The order of the low levels of He₃H⁵⁺ (75° rhombus, R = 1.25 bohr)

Two electrons move in the continuum around fixed nuclei: He(1), He(2), H and He(3) go round a rhombus of side R, whose angle at He(1) is 75°, where R = 1.25. In atomic units Ĥ = h₁ + h₂ + 1/r₁₂, with h = −∇²/2 − 2/r_He(1) − 2/r_He(2) − 1/r_H − 2/r_He(3). Energies omit the nuclear repulsion, 2·2/1.25 + 2·4/1.25 + 4/1.522 + 2/1.983 ≈ 13.237. The point group is C2v, with He(1) at (0, 0, 0.85), He(2) at (0, 0.76, −0.14), H at (0, 0, −1.13) and He(3) at (0, −0.76, −0.14). Levels are numbered 1¹A₁, 2¹A₁, … in each sector. How much of their order can be proved?

Bounds are rounded outwards (lower ones down, upper ones up). Gaps come from the printed numbers.

The states of h below −1.13 are counted by the eigenvalues above 1 of its Birman–Schwinger kernel. Expanding that in 2024 Sturmians, with a bound on the rest, shows that eigenvalue number 30 is at most 0.973, so there are only 29: 12×a₁ + 7×b₂ + 7×b₁ + 3×a₂. Gaussian orbitals |i⟩ approximate those, and 5×a₁ + 3×b₂ + b₁ + a₂ more allow for correlation. Bounds on their residuals prove h ≥ Σ eᵢ|i⟩⟨i| − 1.13(1 − P), where P projects on all 39. These are the main ones used below, with their radius about the centre of charge, their mean inverse distance from each kind of centre (which shows where they sit) and their e:

orbital | √⟨r²⟩ | ⟨1/r_He(1)⟩ | ⟨1/r_He(2)⟩ | ⟨1/r_H⟩ | e
1a₁ | 0.890 | 1.33 | 1.25 | 0.78 | −6.471
1b₂ | 1.07 | 0.80 | 1.51 | 0.75 | −5.085
2a₁ | 1.14 | 1.67 | 0.94 | 0.86 | −4.850
1b₁ | 1.36 | 0.78 | 0.78 | 0.65 | −3.550
3a₁ | 1.5 | 0.74 | 0.90 | 1.32 | −3.319
4a₁ | 1.8 | 0.69 | 0.70 | 0.55 | −2.901

Without repulsion a configuration has its bare energy, the sum of its e. A state with an electron outside P is only known to lie above −6.471 − 1.13 = −7.601, a ceiling on every bound from these orbitals. Bazley's projection restores part of the repulsion: by Cauchy–Schwarz, 1/r₁₂ is at least the operator that is (Q r₁₂ Q)⁻¹ on a set Q of configurations and 0 elsewhere, so that replacement lowers every level. Here Q holds all 1521 products, and the true Ĥ in the same space gives upper bounds (53 s). Each gap is relative to the level's distance below the one-electron ion at −6.470.

level | leading configuration (uncertified) | its bare energy | lower | upper | gap
1¹A₁ | (1a₁)² 97% | −6.471 − 6.471 = −12.942 | −11.936 | −11.890 | 0.85%
1³B₂ | 1a₁ 1b₂ over 99% | −6.471 − 5.085 = −11.556 | −10.848 | −10.835 | 0.30%
1³A₁ | 1a₁ 2a₁ over 99% | −6.471 − 4.850 = −11.321 | −10.604 | −10.590 | 0.34%
1¹B₂ | 1a₁ 1b₂ 95% | −6.471 − 5.085 = −11.556 | −10.462 | −10.391 | 1.8%
2¹A₁ | 1a₁ 2a₁ 94% | −6.471 − 4.850 = −11.321 | −10.279 | −10.215 | 1.7%
1³B₁ | 1a₁ 1b₁ 98% | −6.471 − 3.550 = −10.021 | −9.351 | −9.325 | 0.91%
3¹A₁ | (1b₂)² 53% | −5.085 − 5.085 = −10.170 | −9.344 | −9.318 | 0.91%
1¹B₁ | 1a₁ 1b₁ 96% | −6.471 − 3.550 = −10.021 | −9.238 | −9.177 | 2.3%
2³B₂ | 1b₂ 2a₁ 99% | −5.085 − 4.850 = −9.935 | −9.227 | −9.212 | 0.55%
2³A₁ | 1a₁ 3a₁ 98% | −6.471 − 3.319 = −9.790 | −9.137 | −9.117 | 0.76%
2¹B₂ | 1b₂ 2a₁ 89% | −5.085 − 4.850 = −9.935 | −9.120 | −9.080 | 1.5%
4¹A₁ | 1a₁ 3a₁ 39% | −6.471 − 3.319 = −9.790 | −9.002 | −8.920 | 3.3%
3³A₁ | 1a₁ 4a₁ 97% | −6.471 − 2.901 = −9.372 | −8.796 | −8.784 | 0.52%

The same calculation puts every other level at −8.750 or above, so exactly 7·1 + 6·3 = 25 states lie lower, counting each level's spin and spatial degeneracy. The proved order is 1¹A₁ < 1³B₂ < 1³A₁ < 1¹B₂ < 2¹A₁ < {1³B₁, 3¹A₁} < {1¹B₁, 2³B₂} < {2³A₁, 2¹B₂} < 4¹A₁ < 3³A₁, with overlapping enclosures in braces. Repulsion puts 1³A₁ below 1¹B₂, although 1a₁ 2a₁ starts 0.235 above 1a₁ 1b₂.

Separate Temple–Lehmann bounds with correlated Gaussians narrow 1¹A₁ to [−11.8945743, −11.8945164], 1³B₂ to [−10.8361079, −10.8360551] and 1³A₁ to [−10.5912519, −10.5911531].

Where one configuration makes up at least half of both a triplet and a singlet of the same symmetry, the best of these enclosures test Hund's rule. The means are those of the pure configuration in each spin:

configuration | levels | ⟨r₁₂⟩ | ⟨1/r₁₂⟩ | singlet − triplet | lower level
1a₁ 1b₂ | 1³B₂, 1¹B₂ | 1.54, 1.04 | 0.733, 1.28 | [0.3740551, 0.4451079] | triplet
1a₁ 2a₁ | 1³A₁, 2¹A₁ | 1.52, 1.09 | 0.745, 1.23 | [0.3121531, 0.3762519] | triplet
1a₁ 1b₁ | 1³B₁, 1¹B₁ | 1.61, 1.41 | 0.715, 0.906 | [0.087, 0.174] | triplet
1b₂ 2a₁ | 2³B₂, 2¹B₂ | 1.54, 1.41 | 0.735, 0.925 | [0.092, 0.147] | triplet